Quantum Max Cut on a graph with 10 vertices and 17 edges

On 10 qubits, hᵢⱼ = (1 − SWAPᵢⱼ)/2 projects on a singlet. Bound the top eigenvalue λ of Σ hᵢⱼ over the 17 edges 1–2, 1–7, 2–3, 2–4, 2–5, 3–4, 3–6, 4–5, 4–6, 5–6, 5–10, 6–7, 7–8, 7–9, 8–9, 8–10, 9–10.

Bounds are rounded outwards (lower ones down, upper ones up). Percentages come from the printed bounds, and the share of λ that the matching achieves is rounded down.

Any state's score bounds λ from below. A maximum cut, {1,3,5,6,8,9} | {2,4,7,10}, misses 2–4, 3–6, 5–6, 8–9, and scores 13/2 as a product state. Singlets on the matching 1–2, 3–6, 4–5, 7–9, 8–10 leave 1/4 on the other edges, and score 5 + 12/4 = 8.

From above, a star of d edges has Σh ≤ (d+1)/2, so the positive parts of 2⟨h⟩ − 1 form a fractional matching. Its dual, yᵢ + yⱼ ≥ 1 with y = 1/2 on every vertex, gives λ ≤ (17 + 5)/2 = 11.

Squares of Hermitian operators are nonnegative, and expand by h² = h and {hᵢⱼ, hᵢₖ} = (hᵢⱼ + hᵢₖ − hⱼₖ)/2.
  (3 − 2h₁,₂ − (h₂,₃ + h₂,₄ + h₂,₅))² = 9 − 5h₁,₂ − 3(h₂,₃ + h₂,₄ + h₂,₅) − (h₁,₃ + h₁,₄ + h₁,₅) − 0.5(h₃,₄ + h₃,₅ + h₄,₅), weight 18
  (4 − 2(h₁,₂ + h₂,₃ + h₂,₄) − h₂,₅)² = 16 − 7(h₁,₂ + h₂,₃ + h₂,₄) − 4h₂,₅ − 2(h₁,₃ + h₁,₄ + h₃,₄) − (h₁,₅ + h₃,₅ + h₄,₅), weight 29
  (5 − 2h₂,₃ − 3(h₃,₄ + h₃,₆))² = 25 − 10h₂,₃ − 13.5(h₃,₄ + h₃,₆) − 3(h₂,₄ + h₂,₆) − 4.5h₄,₆, weight 5
  (9 − 2h₂,₅ − 5h₄,₅ − 4(h₅,₆ + h₅,₁₀))² = 81 − 19h₂,₅ − 40h₄,₅ − 34(h₅,₆ + h₅,₁₀) − 5h₂,₄ − 4(h₂,₆ + h₂,₁₀) − 10(h₄,₆ + h₄,₁₀) − 8h₆,₁₀, weight 4
  (10 − 3h₂,₅ − 5(h₄,₅ + h₅,₆) − 4h₅,₁₀)² = 100 − 30h₂,₅ − 45(h₄,₅ + h₅,₆) − 38h₅,₁₀ − 7.5(h₂,₄ + h₂,₆) − 6h₂,₁₀ − 12.5h₄,₆ − 10(h₄,₁₀ + h₆,₁₀), weight 2
  (6 − 3(h₃,₆ + h₅,₆) − 2(h₄,₆ + h₆,₇))² = 36 − 16.5(h₃,₆ + h₅,₆) − 12(h₄,₆ + h₆,₇) − 3(h₃,₄ + h₃,₇ + h₄,₅ + h₅,₇) − 4.5h₃,₅ − 2h₄,₇, weight 5
  (9 − 4(h₁,₇ + h₇,₈ + h₇,₉) − 3h₆,₇)² = 81 − 34(h₁,₇ + h₇,₈ + h₇,₉) − 27h₆,₇ − 6(h₁,₆ + h₆,₈ + h₆,₉) − 8(h₁,₈ + h₁,₉ + h₈,₉), weight 9
  (2 − (h₅,₁₀ + h₈,₁₀ + h₉,₁₀))² = 4 − 2(h₅,₁₀ + h₈,₁₀ + h₉,₁₀) − 0.5(h₅,₈ + h₅,₉ + h₈,₉), weight 48
  (3 − 2(h₃,₄ + h₃,₆ + h₄,₆))² = 9 − 6(h₃,₄ + h₃,₆ + h₄,₆), weight 26
  (3 − 2(h₈,₉ + h₈,₁₀ + h₉,₁₀))² = 9 − 6(h₈,₉ + h₈,₁₀ + h₉,₁₀), weight 35
The weighted sum is ≥ 0, with constant 18×9 + 29×16 + 5×25 + 4×81 + 2×100 + 5×36 + 9×81 + 48×4 + 26×9 + 35×9 = 2925. Dropping non-edges, each coefficient of −h should reach 306:
  1–2: 18×5 + 29×7 = 293, short by 13
  1–7: 9×34 = 306
  2–3: 18×3 + 29×7 + 5×10 = 307
  2–4: 18×3 + 29×7 + 5×3 + 4×5 + 2×7.5 = 307
  2–5: 18×3 + 29×4 + 4×19 + 2×30 = 306
  3–4: 18×0.5 + 29×2 + 5×13.5 + 5×3 + 26×6 = 305.5, short by 0.5
  3–6: 5×13.5 + 5×16.5 + 26×6 = 306
  4–5: 18×0.5 + 29×1 + 4×40 + 2×45 + 5×3 = 303, short by 3
  4–6: 5×4.5 + 4×10 + 2×12.5 + 5×12 + 26×6 = 303.5, short by 2.5
  5–6: 4×34 + 2×45 + 5×16.5 = 308.5
  5–10: 4×34 + 2×38 + 48×2 = 308
  6–7: 5×12 + 9×27 = 303, short by 3
  7–8, 7–9: 9×34 = 306
  8–9: 9×8 + 48×0.5 + 35×6 = 306
  8–10, 9–10: 48×2 + 35×6 = 306
Since h ≤ 1, λ ≤ (2925 + 22)/306 < 9.6308.

Diagonalization certifies 8.78187 ≤ λ ≤ 8.78188. Measured from the lower end, the stars are 25% off and these squares 9.7%. At level k of a hierarchy, a semidefinite program finds the best sum of squares of degree-k polynomials in Paulis or swaps:
  Pauli level 1 (37 moments): λ ≤ 11.7812, 34% off
  swap level 1 (471 moments): λ ≤ 9.0165, 2.7% off
  Pauli level 2 (471 moments, 0.2 s): λ ≤ 8.8477, 0.75% off
  swap level 1 plus products of two edges (1637 moments, 2 s): λ ≤ 8.78188, <0.001% off

Uncertified ⟨h⟩ at swap level 1 (in brackets, the top eigenstate), for one edge of each symmetry class: 0.77 (0.91) on 1–2, 0.56 (0.42) on 1–7, 0.49 (0.40) on 2–3, 0.37 (0.15) on 2–4, 0.42 (0.40) on 2–5, 0.52 (0.69) on 3–4, 0.72 (0.76) on 3–6, 0.61 (0.76) on 4–5, 0.23 (0.02) on 4–6, 0.56 (0.67) on 5–6, 0.61 (0.40) on 5–10, 0.48 (0.29) on 6–7, 0.60 (0.72) on 7–8, 0.24 (0.00) on 8–9, 0.61 (0.73) on 8–10. The relaxation puts 4.091 on the 10 pairs within {2…6}, where a total spin ≥ 1/2 allows (5 − 1)(5 + 3)/8 = 4. That constraint alone gives 8.9895, closing 12% of the gap.

Total spin 5 scores 0. For each lower total spin S, the top eigenvalue, and its bound from swap level 1 with ⟨hS²⟩ = S(S+1)⟨h⟩ imposed:
  S = 4, irrep [9,1], dimension 10 − 1 = 9: 3.047; bound 3.077
  S = 3, irrep [8,2], dimension 45 − 10 = 35: 5.560; bound 5.726
  S = 2, irrep [7,3], dimension 120 − 45 = 75: 7.361; bound 7.643
  S = 1, irrep [6,4], dimension 210 − 120 = 90: 8.555; bound 8.779
  S = 0, irrep [5,5], dimension 252 − 210 = 42: 8.782; bound 8.930
Only S = 0 has a bound reaching λ.

By the printed squares alone, the matching achieves 8/9.6308 ≥ 83.0% of λ.